# Bounds from the two-particle reduced Hamiltonian: 4 electrons in 5 orbitals of methylborane

Methylborane (CH₅B, SMILES CB). Bond lengths in Å: C–B 1.56; B–H7 1.17. We keep 4 electrons in 5 localized RHF/6-31G orbitals, and freeze the other 12. Filled in the mean field: 1 = σ(C–B), 2 = σ(B–H7). Empty: 3 = p(B), 4 = σ*(C–B), 5 = σ*(B–H7).

H = Σ h_pq E_pq + ½ Σ (pq|rs) (E_pq E_rs − δ_qr E_ps), where E_pq = a†_p↑ a_q↑ + a†_p↓ a_q↓. It is defined by these rounded integrals, in units of 5 millihartree, with h_pq = h_qp and (pq|rs) = (qp|rs) = (rs|pq). Any others are zero.
h11 = −391, h22 = −371, h33 = −283, h44 = −216, h55 = −210, h12 = −19, h14 = 16, h15 = −7, h24 = 10, h25 = −14, h34 = 1, h45 = 11
(11|11) = 131, (11|22) = 67, (11|33) = 82, (11|44) = 115, (11|55) = 72, (22|22) = 127, (22|33) = 82, (22|44) = 71, (22|55) = 118, (33|33) = 96, (33|44) = 83, (33|55) = 84, (44|44) = 110, (44|55) = 76, (55|55) = 120
(12|12) = 2, (13|13) = 5, (14|14) = 26, (15|15) = 3, (23|23) = 7, (24|24) = 4, (25|25) = 28, (34|34) = 6, (35|35) = 6, (45|45) = 4
(11|12) = 1, (11|14) = 9, (11|15) = −1, (11|24) = −6, (11|25) = 14, (11|45) = −2, (22|12) = 2, (22|14) = −14, (22|15) = 5, (22|24) = 1, (22|25) = −11, (22|45) = −4, (33|12) = 2, (33|14) = −14, (33|15) = 1, (33|24) = −1, (33|25) = 15, (44|12) = 1, (44|14) = 6, (44|15) = −1, (44|24) = −4, (44|25) = 14, (44|45) = −1, (55|12) = 1, (55|14) = −15, (55|15) = 4, (55|24) = 1, (55|25) = −11, (55|45) = −2
(12|14) = −2, (12|15) = 2, (12|24) = −2, (12|25) = 1, (12|45) = −2, (13|23) = 3, (13|34) = −5, (13|35) = 3, (14|15) = −1, (14|24) = −1, (14|25) = −4, (14|45) = −1, (15|24) = −2, (15|25) = −1, (15|45) = −3, (23|34) = −3, (23|35) = 6, (24|25) = −2, (24|45) = 3, (25|45) = 2, (34|35) = −3

Proved bounds are rounded outwards, and the gaps between them come from the printed numbers. Means, estimates and other approximate numbers below are rounded one at a time, so a list of them can miss its exact total in the last digit, and one that shows as zero may just be small. The bounds and gains that are used to compare choices come from unrounded coefficients, so a proof with rounded ones can differ from them. Choices that are combined are tuned again together, so their gains do not simply add.

The aim is to bound the lowest energy E of 4 electrons from below, with a proof that diagonalizes only a two-particle matrix.

## A trial state

H is small enough to diagonalize numerically, so we use the ground state and its energy to choose a short trial state, allowing up to nine configurations and 36 determinants in all. For an upper bound, mix these configurations, where |↑↓0↑↓⟩ means a†_1↑ a†_2↓ a†_4↑ a†_5↓ acting on the vacuum, and so on:
φ1 = |22000⟩
φ2 = |20002⟩
φ3 = |02020⟩
φ4 = |20200⟩
φ5 = |↑↑0↓↓⟩ + |↑↓0↑↓⟩ − 2|↑↓0↓↑⟩ − 2|↓↑0↑↓⟩ + |↓↑0↓↑⟩ + |↓↓0↑↑⟩
The determinant |22000⟩ has the energy −2·391 − 2·371 + 131 + 127 + 4·67 − 2·2 = −1002. By the Slater–Condon rules, the lower triangle of ⟨φi|H + 1002|φj⟩ is
φ1: 0
φ2: 28, 333
φ3: 26, 0, 341
φ4: 7, 6, 0, 199
φ5: 24, 12, 12, 0, 4272
Take ψ = 200 φ1 − 16 φ2 − 15 φ3 − 6 φ4 − φ5. Then ⟨ψ|H + 1002|ψ⟩ = −186295 and ⟨ψ|ψ⟩ = 40529, so E ≤ −1002 − 186295/40529 ≤ −1006.59.

## Putting every pair in the lowest pair state

Each of N particles belongs to N − 1 pairs, so H is the sum over all pairs of M/(N − 1), where M = h(1) + h(2) + (N − 1) v(1, 2) is Coleman's reduced Hamiltonian for two particles, and v is the repulsion. If M's lowest eigenvalue is m, then M − m is a sum of projectors on pair states, each of which contributes the square of an operator that removes a pair. There are N(N − 1)/2 pairs, so E ≥ N m/2.

Write s12 for the singlet pair state of orbitals 1 and 2, t12 for their triplets, and so on. The diagonal of M is 2 h_pp + (N − 1)(pp|pp) for s_pp, and h_pp + h_qq + (N − 1)((pp|qq) ± (pq|pq)) for s_pq and t_pq. All eigenvalues below include the off-diagonal elements too, and were bounded in exact arithmetic.

With N = 4 electrons, the diagonal is
s11 −389, s12 −555, s13 −413, s14 −184, s15 −376, s22 −361, s23 −387, s24 −362, s25 −143, s33 −278, s34 −232, s35 −223, s44 −102, s45 −186, s55 −60
t12 −567, t13 −443, t14 −340, t15 −394, t23 −429, t24 −386, t25 −311, t34 −268, t35 −259, t45 −210
Its lowest singlet and triplet eigenvalues are at least −569.96 and −571.8, so E ≥ −2·571.8 = −1143.6.

The same can be done with the 6 holes. The completely filled state has the energy 860. Holes repel each other as electrons do, and their one-particle matrix is minus the Fock matrix of that state, h′_pq = −h_pq − Σ_r (2 (pq|rr) − (pr|rq)):
h′11 = −376, h′22 = −391, h′33 = −451, h′44 = −544, h′55 = −569, h′12 = 9, h′14 = 45, h′15 = −3, h′24 = 2, h′25 = −39, h′34 = −1, h′45 = −2

With N = 6 holes, the diagonal is
s11 −97, s12 −422, s13 −392, s14 −215, s15 −570, s22 −147, s23 −397, s24 −560, s25 −230, s33 −422, s34 −550, s35 −570, s44 −538, s45 −713, s55 −538
t12 −442, t13 −442, t14 −475, t15 −600, t23 −467, t24 −600, t25 −510, t34 −610, t35 −630, t45 −753
Its lowest singlet and triplet eigenvalues are at least −737.23 and −756.14, so E ≥ 860 − 3·756.14 = −1408.42.

Electrons do better, so go on with electrons. The bound is still about 137.0 below the upper bound.

## Limits on how the pairs can be distributed

From now on let s12 and t12 also stand for the mean numbers of electron pairs in those states, and n1 for the mean number of electrons in orbital 1. Counting pairs gives 3 n1 = 2 s11 + Σ_q (s1q + t1q), over q ≠ 1. The bound lets all 6 pairs sit in one state, which fermions can't do. None of these quantities can be negative:
- 3 − Σ s, summed over all singlet states, which is half the excess of the total spin squared over its least value.
- 1 − n_p + s_pp, 2 − n_p − n_q + 2 s_pq and 6 − 3 n_p − 3 n_q + 2 t_pq, from squaring the operators that add a pair of electrons (the Q condition).
- n_p − 2 s_pp, n_p + s_pq − t_pq and 3 n_p − 3 s_pq − t_pq, from squaring the operators that flip a spin in p, or move a particle from p to q without or with a spin matrix (the G condition).
Subtracting any positive multiples of them from H only lowers it, and changes only the diagonal of M and a constant. Subtracting x s_pq or x t_pq lowers that element by 3x, and subtracting x n_p lowers each element by x for each of its particles in p.

Optimizing all 71 quantities together shows that they could raise the bound to about −1049.93 (computed, not proved), and we look for a short proof that comes close to that. We add a few quantities at a time, and stop when the rest would close little of the gap to the upper bound.

## Round 1

The bound so far would be reached by about these numbers of pairs, after sharing out any under 0.1 among the rest:
t12 = 6
They imply n ≈ (2.00, 2.00, 0.00, 0.00, 0.00), against (1.99, 1.99, 0.00, 0.01, 0.01) in ψ. By itself a quantity can help only if it is negative for these numbers, and it can be used most heavily if it is nearly zero in ψ. Each table has a selection of the quantities not yet subtracted. Of those that are clearly negative, it has up to seven that are most negative compared with their effect on M, and any with Σ s. Of those that are clearly positive, it has the one that is smallest in ψ. The last column is what each quantity would add alone, with the best multiples (computed, not proved).

| quantity | for these numbers | in ψ | gain |
| --- | --- | --- | --- |
| 3 − Σ s | 3.00 | 0.00 | 0.0 |
| 1 − n1 + s11 | −1.00 | 0.01 | 49.5 |
| 1 − n2 + s22 | −1.00 | 0.01 | 64.4 |
| 2 − n1 − n2 + 2 s12 | −2.00 | 0.00 | 0.6 |
| n1 + s12 − t12 | −4.00 | 0.01 | 1.2 |
| n2 + s12 − t12 | −4.00 | 0.01 | 1.2 |

Optimizing these together, and leaving out those that add little, leads us to subtract
8.9(3 − Σ s) + 46.6(1 − n1 + s11) + 76.3(1 − n2 + s22)

This leaves the constant 149.6 to pay, and the diagonal of M becomes
s11 −408.9, s12 −405.4, s13 −339.7, s14 −110.7, s15 −302.7, s22 −410.6, s23 −284, s24 −259, s25 −40, s33 −251.3, s34 −205.3, s35 −196.3, s44 −75.3, s45 −159.3, s55 −33.3
t12 −444.1, t13 −396.4, t14 −293.4, t15 −347.4, t23 −352.7, t24 −309.7, t25 −234.7, t34 −268, t35 −259, t45 −210
Its lowest singlet and triplet eigenvalues are at least −451.33 and −451.31, so E ≥ −2·451.33 − 149.6 = −1052.26.

## Where the slack is

As we saw, all the quantities together give about −1049.93. They only change the diagonal of M. The full D, Q and G conditions, whose squares also mix different orbitals, would give about −1007.21 with the same limit on the spin (both computed, not proved).

The lower bound is at most 45.67 below the upper bound. Evaluating each nonnegative part in ψ shows where that slack lies.

| part | slack |
| --- | --- |
| 8.9(3 − Σ s) | 0.00 |
| 46.6(1 − n1 + s11) | 0.26 |
| 76.3(1 − n2 + s22) | 0.55 |
| the pairs above the lowest eigenvalue of M | 44.85 |
| rounding of the total and of the rows above | 0.01 |

## Result

So −1052.26 ≤ E ≤ −1006.59 is proved for this Hamiltonian. The window is 45.67 wide (about 228 millihartree). Diagonalizing in floating point gives E ≈ −1006.95, which isn't part of the proof.

# The same method for 4 electrons in 5 orbitals of methylborane with its B–H7 bond stretched to 1.65 Å

Methylborane (CH₅B, SMILES CB), with its B–H7 bond stretched from 1.17 to 1.65 Å. Bond lengths in Å: C–B 1.56. We keep 4 electrons in 5 localized RHF/6-31G orbitals, and freeze the other 12. Filled in the mean field: 1 = σ(C–B), 2 = σ(B–H7). Empty: 3 = p(B), 4 = σ*(C–B), 5 = σ*(B–H7).

H = Σ h_pq E_pq + ½ Σ (pq|rs) (E_pq E_rs − δ_qr E_ps), where E_pq = a†_p↑ a_q↑ + a†_p↓ a_q↓. It is defined by these rounded integrals, in units of 5 millihartree, with h_pq = h_qp and (pq|rs) = (qp|rs) = (rs|pq). Any others are zero.
h11 = −381, h22 = −308, h33 = −265, h44 = −201, h55 = −236, h12 = −14, h14 = 11, h15 = −6, h24 = 9, h25 = −21, h34 = 1, h45 = 12
(11|11) = 131, (11|22) = 59, (11|33) = 82, (11|44) = 115, (11|55) = 68, (22|22) = 104, (22|33) = 70, (22|44) = 61, (22|55) = 101, (33|33) = 96, (33|44) = 83, (33|55) = 78, (44|44) = 110, (44|55) = 71, (55|55) = 106
(12|12) = 2, (13|13) = 5, (14|14) = 26, (15|15) = 3, (23|23) = 5, (24|24) = 3, (25|25) = 28, (34|34) = 6, (35|35) = 5, (45|45) = 4
(11|14) = 8, (11|15) = −3, (11|24) = −6, (11|25) = 16, (11|45) = −3, (22|12) = 2, (22|14) = −10, (22|15) = 5, (22|24) = 1, (22|25) = −9, (22|45) = −2, (33|12) = 2, (33|14) = −14, (33|15) = 1, (33|24) = −1, (33|25) = 18, (33|45) = 1, (44|14) = 6, (44|15) = −2, (44|24) = −4, (44|25) = 17, (44|45) = −1, (55|12) = 2, (55|14) = −13, (55|15) = 4, (55|25) = −5, (55|45) = −1
(12|14) = −2, (12|15) = 2, (12|24) = −2, (12|25) = 2, (12|45) = −2, (13|23) = 3, (13|34) = −5, (13|35) = 3, (14|15) = −2, (14|24) = −1, (14|25) = −5, (14|45) = −2, (15|24) = −2, (15|45) = −3, (23|34) = −3, (23|35) = 5, (24|25) = −1, (24|45) = 3, (25|45) = 1, (34|35) = −2

The aim is to bound the lowest energy E of 4 electrons from below, with a proof that diagonalizes only a two-particle matrix.

## A trial state

H is small enough to diagonalize numerically, so we use the ground state and its energy to choose a short trial state, allowing up to nine configurations and 36 determinants in all. For an upper bound, mix these configurations, where |↑↓200⟩ means a†_1↑ a†_2↓ a†_3↑ a†_3↓ acting on the vacuum, and so on:
φ1 = |22000⟩
φ2 = |20002⟩
φ3 = |02020⟩
φ4 = |↑↑0↓↓⟩ + |↑↓0↑↓⟩ − 2|↑↓0↓↑⟩ − 2|↓↑0↑↓⟩ + |↓↑0↓↑⟩ + |↓↓0↑↑⟩
φ5 = |↑↓200⟩ − |↓↑200⟩
φ6 = |20200⟩
The determinant |22000⟩ has the energy −2·381 − 2·308 + 131 + 104 + 4·59 − 2·2 = −911. By the Slater–Condon rules, the lower triangle of ⟨φi|H + 911|φj⟩ is
φ1: 0
φ2: 28, 180
φ3: 26, 0, 345
φ4: 30, 18, 18, 3408
φ5: −6, 0, 0, −12, 286
φ6: 5, 5, 0, 0, −26, 164
Take ψ = 100 φ1 − 15 φ2 − 7 φ3 − φ4 + 2 φ5 − 2 φ6. Then ⟨ψ|H + 911|ψ⟩ = −66839 and ⟨ψ|ψ⟩ = 10298, so E ≤ −911 − 66839/10298 ≤ −917.49.

## Putting every pair in the lowest pair state

All eigenvalues below include the off-diagonal elements too, and were bounded in exact arithmetic.

With N = 4 electrons, the diagonal is
s11 −369, s12 −506, s13 −385, s14 −159, s15 −404, s22 −304, s23 −348, s24 −317, s25 −157, s33 −242, s34 −199, s35 −252, s44 −72, s45 −212, s55 −154
t12 −518, t13 −415, t14 −315, t15 −422, t23 −378, t24 −335, t25 −325, t34 −235, t35 −282, t45 −236
Its lowest singlet and triplet eigenvalues are at least −520.94 and −523.18, so E ≥ −2·523.18 = −1046.36.

The same can be done with the 6 holes. The completely filled state has the energy 743. Holes repel each other as electrons do, and their one-particle matrix is minus the Fock matrix of that state, h′_pq = −h_pq − Σ_r (2 (pq|rr) − (pr|rq)):
h′11 = −362, h′22 = −340, h′33 = −436, h′44 = −530, h′55 = −466, h′12 = 6, h′14 = 39, h′24 = 4, h′25 = −57, h′34 = −1, h′45 = −7

With N = 6 holes, the diagonal is
s11 −69, s12 −397, s13 −363, s14 −187, s15 −473, s22 −160, s23 −401, s24 −550, s25 −161, s33 −392, s34 −521, s35 −487, s44 −510, s45 −621, s55 −402
t12 −417, t13 −413, t14 −447, t15 −503, t23 −451, t24 −580, t25 −441, t34 −581, t35 −537, t45 −661
Its lowest singlet and triplet eigenvalues are at least −649.28 and −664.34, so E ≥ 743 − 3·664.34 = −1250.02.

Electrons do better, so go on with electrons. The bound is still about 128.9 below the upper bound.

## Limits on how the pairs can be distributed

From now on let s12 and t12 also stand for the mean numbers of electron pairs in those states, and n1 for the mean number of electrons in orbital 1. Counting pairs gives 3 n1 = 2 s11 + Σ_q (s1q + t1q), over q ≠ 1. None of these quantities can be negative:
- 3 − Σ s, summed over all singlet states, which is half the excess of the total spin squared over its least value.
- 1 − n_p + s_pp, 2 − n_p − n_q + 2 s_pq and 6 − 3 n_p − 3 n_q + 2 t_pq, from squaring the operators that add a pair of electrons (the Q condition).
- n_p − 2 s_pp, n_p + s_pq − t_pq and 3 n_p − 3 s_pq − t_pq, from squaring the operators that flip a spin in p, or move a particle from p to q without or with a spin matrix (the G condition).
Subtracting x s_pq or x t_pq lowers that element by 3x, and subtracting x n_p lowers each element by x for each of its particles in p.

Optimizing all 71 quantities together shows that they could raise the bound to about −956.89 (computed, not proved), and we look for a short proof that comes close to that.

## Round 1

The bound so far would be reached by about these numbers of pairs, after sharing out any under 0.1 among the rest:
t12 = 5.77, t15 = 0.23
They imply n ≈ (2.00, 1.92, 0.00, 0.00, 0.08), against (1.99, 1.95, 0.00, 0.01, 0.04) in ψ. The last column is what each quantity would add alone, with the best multiples (computed, not proved).

| quantity | for these numbers | in ψ | gain |
| --- | --- | --- | --- |
| 3 − Σ s | 3.00 | 0.00 | 0.0 |
| 1 − n1 + s11 | −1.00 | 0.00 | 44.5 |
| 1 − n2 + s22 | −0.92 | 0.02 | 58.1 |
| 2 − n1 − n2 + 2 s12 | −1.92 | 0.00 | 0.8 |
| n1 + s12 − t12 | −3.77 | 0.05 | 1.5 |
| n2 + s12 − t12 | −3.85 | 0.01 | 1.5 |
| 2 − n1 − n5 + 2 s15 | −0.08 | 0.01 | 0.4 |
| n5 + s15 − t15 | −0.15 | 0.00 | 0.9 |

Optimizing these together, and leaving out those that add little, leads us to subtract
2.3(3 − Σ s) + 26.2(1 − n1 + s11) + 80.5(1 − n2 + s22)

This leaves the constant 113.6 to pay, and the diagonal of M becomes
s11 −388.3, s12 −392.4, s13 −351.9, s14 −125.9, s15 −370.9, s22 −377.6, s23 −260.6, s24 −229.6, s25 −69.6, s33 −235.1, s34 −192.1, s35 −245.1, s44 −65.1, s45 −205.1, s55 −147.1
t12 −411.3, t13 −388.8, t14 −288.8, t15 −395.8, t23 −297.5, t24 −254.5, t25 −244.5, t34 −235, t35 −282, t45 −236
Its lowest singlet and triplet eigenvalues are at least −426.62 and −426.62, so E ≥ −2·426.62 − 113.6 = −966.84.

## Round 2

The bound so far would be reached by about these numbers of pairs, after sharing out any under 0.1 among the rest:
s11 = 1.34, s12 = 1.31, s22 = 0.27, t12 = 2.05, t15 = 1.03
They imply n ≈ (2.36, 1.30, 0.00, 0.00, 0.34).

| quantity | for these numbers | in ψ | gain |
| --- | --- | --- | --- |
| n5 − 2 s55 | 0.34 | 0.00 | 0.0 |
| 6 − 3 n1 − 3 n2 + 2 t12 | −0.87 | 0.00 | 1.0 |
| 3 n2 − 3 s12 − t12 | −2.08 | 0.03 | 3.1 |
| 2 − n1 − n3 + 2 s13 | −0.36 | 0.01 | 3.9 |
| 6 − 3 n1 − 3 n3 + 2 t13 | −1.07 | 0.03 | 6.0 |
| 6 − 3 n1 − 3 n4 + 2 t14 | −1.07 | 0.00 | 7.5 |
| 2 − n1 − n5 + 2 s15 | −0.70 | 0.01 | 1.2 |
| n5 + s15 − t15 | −0.69 | 0.00 | 1.2 |

Optimizing these together with the ones subtracted earlier, and leaving out those that add little, leads us to subtract, in all,
78.3(1 − n1 + s11) + 13.6(1 − n2 + s22) + 12.1(n5 − 2 s55) + 2.8(3 n2 − 3 s12 − t12) + 17.2(6 − 3 n1 − 3 n4 + 2 t14)

This leaves the constant 195.1 to pay, and the diagonal of M becomes
s11 −344.1, s12 −345.7, s13 −255.1, s14 22.5, s15 −286.2, s22 −334.4, s23 −342.8, s24 −260.2, s25 −163.9, s33 −242, s34 −147.4, s35 −264.1, s44 31.2, s45 −172.5, s55 −105.6
t12 −374.5, t13 −285.1, t14 −236.7, t15 −304.2, t23 −372.8, t24 −278.2, t25 −331.9, t34 −183.4, t35 −294.1, t45 −196.5
Its lowest singlet and triplet eigenvalues are at least −381.51 and −381.51, so E ≥ −2·381.51 − 195.1 = −958.12.

## Where the slack is

As we saw, all the quantities together give about −956.89. They only change the diagonal of M. The full D, Q and G conditions, whose squares also mix different orbitals, would give about −918.16 with the same limit on the spin (both computed, not proved).

The lower bound is at most 40.63 below the upper bound.

| part | slack |
| --- | --- |
| 78.3(1 − n1 + s11) | 0.37 |
| 13.6(1 − n2 + s22) | 0.30 |
| 12.1(n5 − 2 s55) | 0.01 |
| 2.8(3 n2 − 3 s12 − t12) | 0.08 |
| 17.2(6 − 3 n1 − 3 n4 + 2 t14) | 0.05 |
| the pairs above the lowest eigenvalue of M | 39.81 |
| rounding of the total and of the rows above | 0.01 |

## Result

So −958.12 ≤ E ≤ −917.49 is proved for this Hamiltonian. The window is 40.63 wide (about 203 millihartree). Diagonalizing in floating point gives E ≈ −917.85, which isn't part of the proof.

# The same method for 4 electrons in 5 orbitals of methylborane with its B–H7 bond stretched to 2.95 Å

Methylborane (CH₅B, SMILES CB), with its B–H7 bond stretched from 1.17 to 2.95 Å. Bond lengths in Å: C–B 1.56. We keep 4 electrons in 5 localized RHF/6-31G orbitals, and freeze the other 12. Filled in the mean field: 1 = σ(C–B), 2 = σ(B–H7). Empty: 3 = p(B), 4 = σ*(C–B), 5 = σ*(B–H7).

H = Σ h_pq E_pq + ½ Σ (pq|rs) (E_pq E_rs − δ_qr E_ps), where E_pq = a†_p↑ a_q↑ + a†_p↓ a_q↓. It is defined by these rounded integrals, in units of 5 millihartree, with h_pq = h_qp and (pq|rs) = (qp|rs) = (rs|pq). Any others are zero.
h11 = −363, h22 = −222, h33 = −239, h44 = −182, h55 = −225, h12 = −4, h14 = 5, h15 = −1, h24 = 10, h25 = −25, h34 = 1, h45 = 16
(11|11) = 131, (11|22) = 45, (11|33) = 83, (11|44) = 115, (11|55) = 65, (22|22) = 79, (22|33) = 51, (22|44) = 46, (22|55) = 73, (33|33) = 96, (33|44) = 82, (33|55) = 71, (44|44) = 110, (44|55) = 66, (55|55) = 83
(12|12) = 2, (13|13) = 6, (14|14) = 26, (15|15) = 4, (23|23) = 2, (24|24) = 2, (25|25) = 29, (34|34) = 7, (35|35) = 4, (45|45) = 5
(11|12) = −2, (11|14) = 7, (11|15) = −4, (11|24) = −8, (11|25) = 20, (11|45) = 2, (22|12) = 2, (22|14) = −7, (22|15) = 3, (22|24) = 2, (22|25) = −13, (22|45) = −4, (33|12) = 2, (33|14) = −14, (33|15) = −1, (33|24) = −3, (33|25) = 22, (33|45) = 3, (44|12) = −1, (44|14) = 7, (44|15) = −2, (44|24) = −7, (44|25) = 20, (44|45) = 2, (55|12) = 2, (55|14) = −12, (55|15) = 2, (55|25) = 4, (55|45) = −2
(12|14) = −3, (12|15) = 2, (12|24) = −1, (12|25) = 2, (12|45) = −2, (13|23) = 2, (13|34) = −6, (13|35) = 2, (14|15) = −1, (14|24) = −1, (14|25) = −5, (15|24) = −1, (15|45) = −4, (23|34) = −2, (23|35) = 3, (24|25) = −4, (24|45) = 2, (25|45) = 2, (34|35) = −1

The aim is to bound the lowest energy E of 4 electrons from below, with a proof that diagonalizes only a two-particle matrix.

## A trial state

H is small enough to diagonalize numerically, so we use the ground state and its energy to choose a short trial state, allowing up to nine configurations and 36 determinants in all. For an upper bound, mix these configurations, where |200↑↓⟩ means a†_1↑ a†_1↓ a†_4↑ a†_5↓ acting on the vacuum, and so on:
φ1 = |22000⟩
φ2 = |20002⟩
φ3 = |02020⟩
φ4 = |200↑↓⟩ − |200↓↑⟩
φ5 = |2↑00↓⟩ − |2↓00↑⟩
φ6 = |00022⟩
φ7 = |↑↑0↓↓⟩ + |↑↓0↑↓⟩ − 2|↑↓0↓↑⟩ − 2|↓↑0↑↓⟩ + |↓↑0↓↑⟩ + |↓↓0↑↑⟩
φ8 = |02200⟩
The determinant |22000⟩ has the energy −2·363 − 2·222 + 131 + 79 + 4·45 − 2·2 = −784. By the Slater–Condon rules, the lower triangle of ⟨φi|H + 784|φj⟩ is
φ1: 0
φ2: 29, 74
φ3: 26, 0, 345
φ4: −8, 38, 0, 366
φ5: 0, 34, 0, −2, 116
φ6: 0, 26, 29, 2, 0, 417
φ7: 30, 18, 18, −24, 36, 30, 2724
φ8: 6, 0, 7, 0, 0, 0, 0, 237
Take ψ = 100 φ1 − 40 φ2 − 7 φ3 + 6 φ4 + 10 φ5 + 3 φ6 − φ7 − 2 φ8. Then ⟨ψ|H + 784|ψ⟩ = −170684 and ⟨ψ|ψ⟩ = 11946, so E ≤ −784 − 170684/11946 ≤ −798.28.

## Putting every pair in the lowest pair state

All eigenvalues below include the off-diagonal elements too, and were bounded in exact arithmetic.

With N = 4 electrons, the diagonal is
s11 −333, s12 −444, s13 −335, s14 −122, s15 −381, s22 −207, s23 −302, s24 −260, s25 −141, s33 −190, s34 −154, s35 −239, s44 −34, s45 −194, s55 −201
t12 −456, t13 −371, t14 −278, t15 −405, t23 −314, t24 −272, t25 −315, t34 −196, t35 −263, t45 −224
Its lowest singlet and triplet eigenvalues are at least −467.56 and −470.67, so E ≥ −2·470.67 = −941.34.

The same can be done with the 6 holes. The completely filled state has the energy 651. Holes repel each other as electrons do, and their one-particle matrix is minus the Fock matrix of that state, h′_pq = −h_pq − Σ_r (2 (pq|rr) − (pr|rq)):
h′11 = −346, h′22 = −252, h′33 = −412, h′44 = −506, h′55 = −366, h′12 = −1, h′14 = 36, h′15 = 7, h′24 = 14, h′25 = −83, h′34 = −1, h′45 = −24

With N = 6 holes, the diagonal is
s11 −37, s12 −363, s13 −313, s14 −147, s15 −367, s22 −109, s23 −399, s24 −518, s25 −108, s33 −344, s34 −473, s35 −403, s44 −462, s45 −517, s55 −317
t12 −383, t13 −373, t14 −407, t15 −407, t23 −419, t24 −538, t25 −398, t34 −543, t35 −443, t45 −567
Its lowest singlet and triplet eigenvalues are at least −561.02 and −570.99, so E ≥ 651 − 3·570.99 = −1061.97.

Electrons do better, so go on with electrons. The bound is still about 143.1 below the upper bound.

## Limits on how the pairs can be distributed

From now on let s12 and t12 also stand for the mean numbers of electron pairs in those states, and n1 for the mean number of electrons in orbital 1. Counting pairs gives 3 n1 = 2 s11 + Σ_q (s1q + t1q), over q ≠ 1. None of these quantities can be negative:
- 3 − Σ s, summed over all singlet states, which is half the excess of the total spin squared over its least value.
- 1 − n_p + s_pp, 2 − n_p − n_q + 2 s_pq and 6 − 3 n_p − 3 n_q + 2 t_pq, from squaring the operators that add a pair of electrons (the Q condition).
- n_p − 2 s_pp, n_p + s_pq − t_pq and 3 n_p − 3 s_pq − t_pq, from squaring the operators that flip a spin in p, or move a particle from p to q without or with a spin matrix (the G condition).
Subtracting x s_pq or x t_pq lowers that element by 3x, and subtracting x n_p lowers each element by x for each of its particles in p.

Optimizing all 71 quantities together shows that they could raise the bound to about −858.02 (computed, not proved), and we look for a short proof that comes close to that.

## Round 1

The bound so far would be reached by about these numbers of pairs, after sharing out any under 0.1 among the rest:
t12 = 4.92, t15 = 1.08
They imply n ≈ (2.00, 1.64, 0.00, 0.00, 0.36), against (1.99, 1.70, 0.00, 0.02, 0.29) in ψ. The last column is what each quantity would add alone, with the best multiples (computed, not proved).

| quantity | for these numbers | in ψ | gain |
| --- | --- | --- | --- |
| 3 − Σ s | 3.00 | 0.00 | 0.0 |
| 1 − n1 + s11 | −1.00 | 0.01 | 53.4 |
| 1 − n2 + s22 | −0.64 | 0.14 | 16.2 |
| 2 − n1 − n2 + 2 s12 | −1.64 | 0.00 | 1.0 |
| n1 + s12 − t12 | −2.92 | 0.30 | 1.8 |
| n2 + s12 − t12 | −3.28 | 0.01 | 2.1 |
| 2 − n1 − n5 + 2 s15 | −0.36 | 0.01 | 0.9 |
| n5 + s15 − t15 | −0.72 | 0.00 | 1.8 |

Optimizing these together, and leaving out those that add little, leads us to subtract
46.1(1 − n1 + s11) + 19.6(1 − n2 + s22)

This leaves the constant 65.7 to pay, and the diagonal of M becomes
s11 −379.1, s12 −378.3, s13 −288.9, s14 −75.9, s15 −334.9, s22 −226.6, s23 −282.4, s24 −240.4, s25 −121.4, s33 −190, s34 −154, s35 −239, s44 −34, s45 −194, s55 −201
t12 −390.3, t13 −324.9, t14 −231.9, t15 −358.9, t23 −294.4, t24 −252.4, t25 −295.4, t34 −196, t35 −263, t45 −224
Its lowest singlet and triplet eigenvalues are at least −409.64 and −409.63, so E ≥ −2·409.64 − 65.7 = −884.98.

## Round 2

The bound so far would be reached by about these numbers of pairs, after sharing out any under 0.1 among the rest:
s11 = 1.49, s15 = 0.24, t12 = 3.07, t15 = 1.2
They imply n ≈ (2.50, 1.02, 0.00, 0.00, 0.48).

| quantity | for these numbers | in ψ | gain |
| --- | --- | --- | --- |
| 3 − Σ s | 1.27 | 0.00 | 0.0 |
| 2 − n1 − n2 + 2 s12 | −1.52 | 0.00 | 0.9 |
| n1 + s12 − t12 | −0.57 | 0.30 | 0.3 |
| n2 + s12 − t12 | −2.05 | 0.01 | 1.3 |
| 2 − n1 − n3 + 2 s13 | −0.50 | 0.01 | 9.6 |
| 6 − 3 n1 − 3 n3 + 2 t13 | −1.49 | 0.03 | 21.5 |
| 2 − n1 − n4 + 2 s14 | −0.50 | 0.00 | 12.3 |
| 6 − 3 n1 − 3 n4 + 2 t14 | −1.49 | 0.00 | 24.3 |

Optimizing these together with the ones subtracted earlier, and leaving out those that add little, leads us to subtract, in all,
75.5(1 − n1 + s11) + 13.7(1 − n2 + s22) + 18.7(6 − 3 n1 − 3 n4 + 2 t14)

This leaves the constant 201.4 to pay, and the diagonal of M becomes
s11 −296.3, s12 −298.7, s13 −203.4, s14 65.7, s15 −249.4, s22 −220.7, s23 −288.3, s24 −190.2, s25 −127.3, s33 −190, s34 −97.9, s35 −239, s44 78.2, s45 −137.9, s55 −201
t12 −310.7, t13 −239.4, t14 −202.5, t15 −273.4, t23 −300.3, t24 −202.2, t25 −301.3, t34 −139.9, t35 −263, t45 −167.9
Its lowest singlet and triplet eigenvalues are at least −329.65 and −329.66, so E ≥ −2·329.66 − 201.4 = −860.72.

## Where the slack is

As we saw, all the quantities together give about −858.02. They only change the diagonal of M. The full D, Q and G conditions, whose squares also mix different orbitals, would give about −799.00 with the same limit on the spin (both computed, not proved).

The lower bound is at most 62.44 below the upper bound.

| part | slack |
| --- | --- |
| 75.5(1 − n1 + s11) | 0.39 |
| 13.7(1 − n2 + s22) | 1.93 |
| 18.7(6 − 3 n1 − 3 n4 + 2 t14) | 0.05 |
| the pairs above the lowest eigenvalue of M | 60.07 |

## Result

So −860.72 ≤ E ≤ −798.28 is proved for this Hamiltonian. The window is 62.44 wide (about 312 millihartree). Diagonalizing in floating point gives E ≈ −798.65, which isn't part of the proof.